Weighted clusters for the transverse-field Ising model on the square-hexagon-dodecagon lattice with the short diagonals of its dodecagons, J = (1, 0.3, −0.3, 0.5), h = 0.3

Spins 1/2 with Pauli matrices X, Y, Z sit on the infinite square-hexagon-dodecagon lattice with the short diagonals of its dodecagons. Its 2D cell has twelve sites (A1 to A12), and A9(1,0) is A9 shifted by (1,0) cells. Each cell's 30 bonds form four symmetry classes:
class 1, J₁ = 1: A1–A9(1,0), A2–A12(1,0), A3–A11(1,−1), A4–A10(0,1), A5–A6(−1,1), A7–A8(0,−1) (making dimers)
class 2, J₂ = 0.3: A1–A2, A3–A6, A4–A8, A5–A11, A7–A10, A9–A12 (making dimers)
class 3, J₃ = −0.3: A1–A3, A2–A8, A4–A11, A5–A12, A6–A7, A9–A10 (making dimers)
class 4, J₄ = 0.5: A1–A6, A1–A8, A2–A3, A2–A4, A3–A7, A4–A5, A5–A9, A6–A10, A7–A9, A8–A11, A10–A12, A11–A12 (short diagonals, making hexagons)
H = Σ J ZᵢZⱼ − h Σ Xᵢ counts each bond once, with h = 0.3. Bound the ground-state energy per site, e.

Bounds are rounded outwards (lower ones down, upper ones up). Gaps and percentages come from the printed numbers.

Let z₁, z₂, z₃, z₄ be the means of ⟨ZZ⟩ over each class and x that of ⟨X⟩ over the sites. Then e = 0.5 z₁ + 0.15 z₂ − 0.15 z₃ + 0.5 z₄ − 0.3 x. A site's X term anticommutes with its half of its bonds, of norm 1.3. Their squares add, so e ≥ −√(0.3² + 1.3²) ≥ −1.3342.

Any state bounds e from above. These repeat a unit along the given cell vectors, perhaps with commuting or disjoint gates on top, so that interval arithmetic can evaluate them on the infinite lattice.
optimized unit | repeated by | e ≤
twelve unentangled spins | (1,0) (0,1) | −0.8965
twelve spins with 30 commuting gates exp(−iθSᶻSᶻ), one a bond, in local axes | (1,0) (0,1) | −0.8974
one 12-site cluster | (1,0) (0,1) | −0.8976
two 12-site clusters joined by six 4-site gates | (1,0) (1,−2) | −0.8982

For Anderson's cluster bound, spread one cell's total couplings, 6 for z₁, 1.8 for z₂, −1.8 for z₃, 6 for z₄ and −3.6 for x, over the matching terms in a cluster, to make an operator W. Averaged over its symmetry copies, ⟨W⟩ = 12e in the ground state, so e ≥ λ/12 for its lowest eigenvalue λ. The weights can be tuned, and other terms added with weights that cancel over equivalent places, since neither changes that average. These are five of 37 clusters tried with tuned weights, each the best trade-off of bound and simplicity in its size range, except III, picked as a weaker contrast:
I, a class-3 bond with four of its six neighbours: A1, A3, A2, A6, A9(1,0), A11(1,−1)
II, a hexagon with two of its 14 neighbours: A1, A8, A7(0,1), A6(0,1), A5(1,0), A9(1,0), A2, A12(1,0)
III, a square with four of its eight neighbours: A1, A2, A12(1,0), A9(1,0), A3, A8, A5(1,0), A10(1,0)
IV, a hexagon with four of its 14 neighbours: A1, A8, A7(0,1), A6(0,1), A5(1,0), A9(1,0), A2, A12(1,0), A3(0,1), A10(0,1)
V, a hexagon with six of its twelve neighbours: A1, A3, A11(1,−1), A4(1,−1), A10(1,0), A9(1,0), A2, A6, A7(1,0), A12(1,0), A5(1,−1), A8(1,−1)

The table has certified lower bounds on e, with the number of free weights in brackets. The gap is from a row's best bound to the best trial state's energy, relative to that energy's magnitude, 0.8982.
cluster | sites | bonds by class | equal weights | tuned weights | added pair terms | added three-site terms | gap | seconds
I | 6 | 2+2+1+2 | −1.3211 | −1.3174 (2) | none free | none free | 47% | 0.1
II | 8 | 4+2+3+2 | −1.2297 | −1.0161 (6) | −1.0120 (21) | −1.0112 (74) | 13% | 2
III | 8 | 2+2+4+4 | −1.3230 | −1.3174 (1) | none free | none free | 47% | 0.2
IV | 10 | 4+4+3+4 | −1.0874 | −1.0116 (9) | −1.0066 (40) | not run | 12% | 2
V | 12 | 6+6+3+6 | −1.0110 | −1.0060 (2) | −1.0060 (4) | not run | 12% | 4
On V, tuned weights close 4.4% of the gap from −1.0110 and added pair terms none.

Number the sites of V from 1 to 12. Each row's terms share its weight evenly.
for | terms | equal weight | mean in a ground state of that W | tuned weight
z₁ | 1–6, 2–3, 4–5 | 3 | −0.385 | 3.6
z₁ | 7–10, 8–11, 9–12 | 3 | −0.525 | 2.4
z₂ | 1–7, 2–8, 3–11, 4–12, 5–9, 6–10 | 1.8 | −0.875 | 1.8
z₃ | 1–2, 3–4, 5–6 | −1.8 | 0.923 | −1.8
z₄ | 1–8, 2–7, 3–12, 4–11, 5–10, 6–9 | 6 | −0.857 | 6
x | 1, 2, 3, 4, 5, 6 | −1.8 | 0.241 | −2.2
x | 7, 8, 9, 10, 11, 12 | −1.8 | 0.327 | −1.4
Equal weights let z₁ be −0.525 on 7–10 but −0.385 on the equivalent 1–6. Tuning gives these two terms the weights 0.80 and 1.2, and both means become −0.424 in a mixture of the tuned W's lowest states. With these rounded weights, interval Cholesky factorization proves W ≥ −12.0719, so e ≥ −1.0060.

So −1.0060 ≤ e ≤ −0.8982. Diagonalizing 12 sites with periods (1,0) (0,1) gives an uncertified −0.8995.
uncertified mean | optimum of cluster V | best trial state | difference × coefficient in e
z₁ | −0.4236 | −0.9501 | −0.2633
z₂ | −0.9058 | −0.9422 | −0.0055
z₃ | 0.8851 | 0.3470 | 0.0807
z₄ | −0.8895 | −0.3286 | 0.2805
x | 0.2692 | 0.2182 | 0.0153
The last column adds up to 0.1077, which differs from cluster V's gap of 0.1078 owing to rounding.

Retuning cluster IV, without added terms, at other values of h gives these bounds, beside some of its uncertified means:
h | e ≥ | x
0.1 | −0.9713 | 0.09
0.5 | −1.0863 | 0.43
0.7 | −1.1830 | 0.53
1.1 | −1.4286 | 0.69
Used as a trial state at another h, the original ground state has energy e + (−x)(h − 0.3), which can't be below that row's bound. Since e ≤ −0.8982, h = 1.1 gives x ≤ (−1.4286 + 0.8982)/(−0.8) ≤ 0.663 and h = 0.1 gives x ≥ (−0.9713 + 0.8982)/0.2 ≥ −0.366.